Certified correlations of a spin-(1, ½, 1) Heisenberg strip with three sites, two triangles and two squares per cell

Each cell n ∈ ℤ has spins aₙ, bₙ and cₙ of lengths 1, ½ and 1 (ħ = 1), and

H = Σₙ [aₙ·bₙ + aₙ·cₙ + cₙ·bₙ₊₁ + aₙ·aₙ₊₁ + bₙ·bₙ₊₁ + 0.5 bₙ·aₙ₊₁].

Bound the mean of O = aₙ·cₙ, averaged over n, in every ground state, and then other correlations.

Bounds, including those on probabilities, are rounded outwards (lower ones down, upper ones up). Widths and probabilities come from the printed bounds.

The spectrum of O runs from −2 to 1. A matrix-product state of bond dimension χ = 48 has energy at most U = −3.9155 per cell. A ground state of H is a trial state for H + tΣₙO, so if that operator's energy is at least L(t), then t⟨O⟩ ≥ L(t) − U.

For t = 2, that operator is the sum of the translates of

K = 0.7 a₁·b₁ + 0.3 a₂·b₂ + 3 a₁·c₁ + c₁·b₂ + a₁·a₂ + b₁·b₂ + 0.5 b₁·a₂.

The lowest sectors of K begin at −7.337 for total spin 0, −7.6291 for 1 and −5.918 for 2. So ⟨O⟩ ≥ (−7.630 + 3.9155)/2 ≥ −1.858.

For t = −1, take

K = 0.5 a₁·b₁ + 0.5 a₂·b₂ + c₁·b₂ + a₁·a₂ + b₁·b₂ + 0.5 b₁·a₂.

The lowest sectors of K begin at −2.821 for total spin 0, −3.3204 for 1 and −2.201 for 2. So ⟨O⟩ ≤ (−3.321 + 3.9155)/(−1) ≤ −0.594.

Averaged over translations, any state's density matrix on the consecutive sites a₁, b₁, c₁, a₂, b₂, c₂, a₃, b₃ (written a₁…b₃) has equal marginals on its first and last five spins. Minimizing the energy over all such matrices, at round values of t picked with hindsight from the optimization below, gives:

t | L(t) | ⟨O⟩
−1 | −2.813 | ≤ −1.102
−0.5 | −3.352 | ≤ −1.127
−0.2 | −3.7523 | ≤ −0.816
0.5 | −4.800 | ≥ −1.769
1 | −5.608 | ≥ −1.693
2 | −7.308 | ≥ −1.697

With t optimized for each side, and shown rounded, the interval closes as follows. Each row rests on separate certificates, which are not printed. Widths are fractions of the operator's spectral range.

best cluster tried of each length, by L(0) | L(0) | best t (lower, upper) | ⟨O⟩ | width | time
a₁…b₂ | −4.381 | 2.965, −0.901 | −1.840 to −0.604 | 41% | 0.09 s
a₁…c₂ | −4.381 | 2.966, −0.901 | −1.840 to −0.604 | 41% | 0.2 s
a₁…a₃ | −4.102 | 1.52, −0.793 | −1.751 to −1.057 | 23% | 0.3 s
a₁…b₃ | −4.039 | 1.353, −0.692 | −1.686 to −1.152 | 18% | 1 s

Without any U, a₁…b₃ allows −2 to 1; with U = −2.99999 (χ = 1), −1.969 to −0.234; with U = −3.507 (χ = 2), −1.865 to −0.695; with U = −3.805 (χ = 4), −1.752 to −1.009; with U = −3.886 (χ = 8), −1.707 to −1.111.

The same method bounds other means. The last two columns, from the density matrix that gives L(0) and from the trial state, are uncertified.

operator | spectral range | proved on a₁…b₃ | width | at L(0) | trial state
aₙ·bₙ | 1.5 | −0.788 to −0.324 | 31% | −0.591 | −0.554
aₙ·cₙ | 3 | −1.686 to −1.152 | 18% | −1.460 | −1.437
cₙ·bₙ₊₁ | 1.5 | −0.928 to −0.512 | 28% | −0.750 | −0.763
aₙ·aₙ₊₁ | 3 | −1.357 to −0.842 | 17% | −1.164 | −1.060
bₙ·bₙ₊₁ | 1 | −0.422 to −0.114 | 31% | −0.299 | −0.260
bₙ·aₙ₊₁ | 1.5 | 0.078 to 0.5 | 28% | 0.452 | 0.317
bₙ·cₙ | 1.5 | 0.310 to 0.5 | 13% | 0.467 | 0.427
cₙ·aₙ₊₁ | 3 | 0.653 to 1 | 12% | 0.939 | 0.862
(cₙ·aₙ₊₁)² | 3 | 1 to 1.114 | 3.8% | 1.002 | 1.010

These averages over n have consequences. The spins aₙ and bₙ add up to ½ with mean probability 54.9 to 85.9%. The spins aₙ and cₙ are entangled for at least some n, as −1.152 < −1, the limit for separable states. The spins cₙ and bₙ₊₁ are entangled for at least some n, as −0.512 < −0.5. The term 0.5 bₙ·aₙ₊₁ has a positive mean energy, at least 0.039.